A moment hierarchy for spins 5/2 on a 24-site fragment of the kagome lattice

All 24 sites have spin s = 5/2. H = Σ J Sᵢ·Sⱼ over 39 bonds:
J = 1 on the path 8–9–…–13, the path 17–18–…–22, 1–3, 1–4, 2–3, 2–6, 3–4, 3–6, 4–5, 4–7, 5–7, 6–9, 6–10, 7–11, 7–12, 8–14, 9–14, 10–15, 11–15, 12–16, 13–16, 14–17, 14–18, 15–19, 15–20, 16–21, 16–22, 18–23, 19–23, 20–24, 21–24
It has 4.7×10¹⁸ states and 6 site symmetries. Enclose its ground-state energy E₀.

Bounds are rounded outwards (lower ones down, upper ones up). Gaps and percentages come from the printed bounds.

Luttinger–Tisza. As a matrix, J + diag(μ) ⪰ 0 for μ = 1 on {1,2,5,8,13,17,22,23,24} and 2 on {3,4,6,7,9,10,11,12,14,15,16,18,19,20,21}. Then H + ½Σ μSᵢ² is a sum of squares, and E₀ ≥ −½Σ μ s(s+1) = −½(9×1×8.75 + 15×2×8.75) ≥ −170.63. With s² instead, unentangled states have ⟨H⟩ ≥ −121.88.

Or split H into solvable pieces and their symmetry images, and add up the minima. S(A) sums the spins on the sites A:
  0.5 S(1,3,4)² ≥ 0.5×(1/2)×(3/2) = 0.375; likewise S(14,17,18)² and S(16,21,22)²
  0.5 S(2,3,6)² ≥ 0.5×(1/2)×(3/2) = 0.375; likewise S(4,5,7)², S(8,9,14)², S(12,13,16)², S(18,19,23)² and S(20,21,24)²
  0.5 S(6,9,10)² ≥ 0.5×(1/2)×(3/2) = 0.375; likewise S(7,11,12)² and S(15,19,20)²
  0.5 S(10,11,15)² ≥ 0.5×(1/2)×(3/2) = 0.375
Subtract the squares' s(s+1) terms, 19.5×8.75 = 170.625. So E₀ ≥ 3×0.375 + 6×0.375 + 3×0.375 + 0.375 − 170.625 = −165.75. Luttinger–Tisza's optimum would make 0.5 S(2,3,6)² ≈ 0.00, below its minimum.

Matrix-product states of spin 2 keeping 10, 30, 100 and 300 multiplets (120 s) certify E₀ ≤ −140.21, −143.74, −144.73 and −145.07. From below, minimize ⟨H⟩ over moments that obey ⟨O†O⟩ ≥ 0 for O in a growing span of operators, and two commutator conditions that any ground state meets. Quadratics are Sᵢ·Sⱼ, Sᵢ×Sⱼ and the symmetric traceless tensors SᵢᵃSⱼᵇ (also with i = j). Gaps are relative to the best trial energy, −145.07:
  the identity and the 24 spins, which is Luttinger–Tisza with the best μ (52 moments, <0.1 s): E₀ ≥ −170.63, gap 18%
  + quadratics on the 39 bonds (608 moments, 0.5 s): E₀ ≥ −153.40, gap 5.7%
  + quadratics on 99 pairs within distance 2 (2358 moments, 9 s): E₀ ≥ −152.77, gap 5.3%
  + ⟨[H, Sᵢ·Sⱼ×Sₖ]⟩ = 0 on connected sites (2358 moments, 9 s): E₀ ≥ −152.71, gap 5.3%
  + ⟨[O†, [H, O]]⟩ ≥ 0 on bonds (2358 moments, 11 s): E₀ ≥ −151.14, gap 4.2%
So −6.298 ≤ E₀/24 ≤ −6.044. Entanglement gains at least −121.88 + 145.07 = 23.19, and the enclosure's width, 6.07, is 26% of that.

The quadratics gain 17.86 in reaching −152.77. That bound falls to −154.99 (12% of the gain lost) without Sᵢ·Sⱼ, falls to −170.63 (100% of the gain lost) without Sᵢ×Sⱼ and barely changes without the tensors.

Uncertified mean ⟨Sᵢ·Sⱼ⟩ in the last relaxation (trial state in brackets), for 54 of the 276 pairs:
  distance 1: −4.46 (−4.29) on 6 pairs like 1–3, −4.26 (−4.10) on 6 pairs like 2–3, −4.66 (−4.60) on 6 pairs like 2–6, −2.82 (−2.70) on 3 pairs like 3–4, −2.91 (−2.68) on 6 pairs like 3–6, −3.54 (−3.46) on 3 pairs like 6–9, −3.83 (−3.60) on 6 pairs like 6–10
  distance 2: 2.23 (2.35) on 6 pairs like 1–2
  distance 3: −0.80 (−0.33) on 6 pairs like 1–9
  distance 4: −1.32 (−1.22) on 6 pairs like 1–8
The pieces' gap of 14% arises as the trial state's unrounded correlations give 0.5 S(1,3,4)² ≈ 1.8 against 0.375, 0.5 S(2,3,6)² ≈ 1.7 against 0.375, 0.5 S(6,9,10)² ≈ 2.5 against 0.375 and 0.5 S(10,11,15)² ≈ 2.2 against 0.375.

With ⟨H⟩ at most the trial energy, quadratics and commutators certify that in any ground state ⟨Sᵢ·Sⱼ⟩, averaged over the 6 pairs like 3–6, is in [−6.2, 2.09], which leaves its sign open. Likewise S(S+1) ≤ 261.7, so the total spin is at most 15.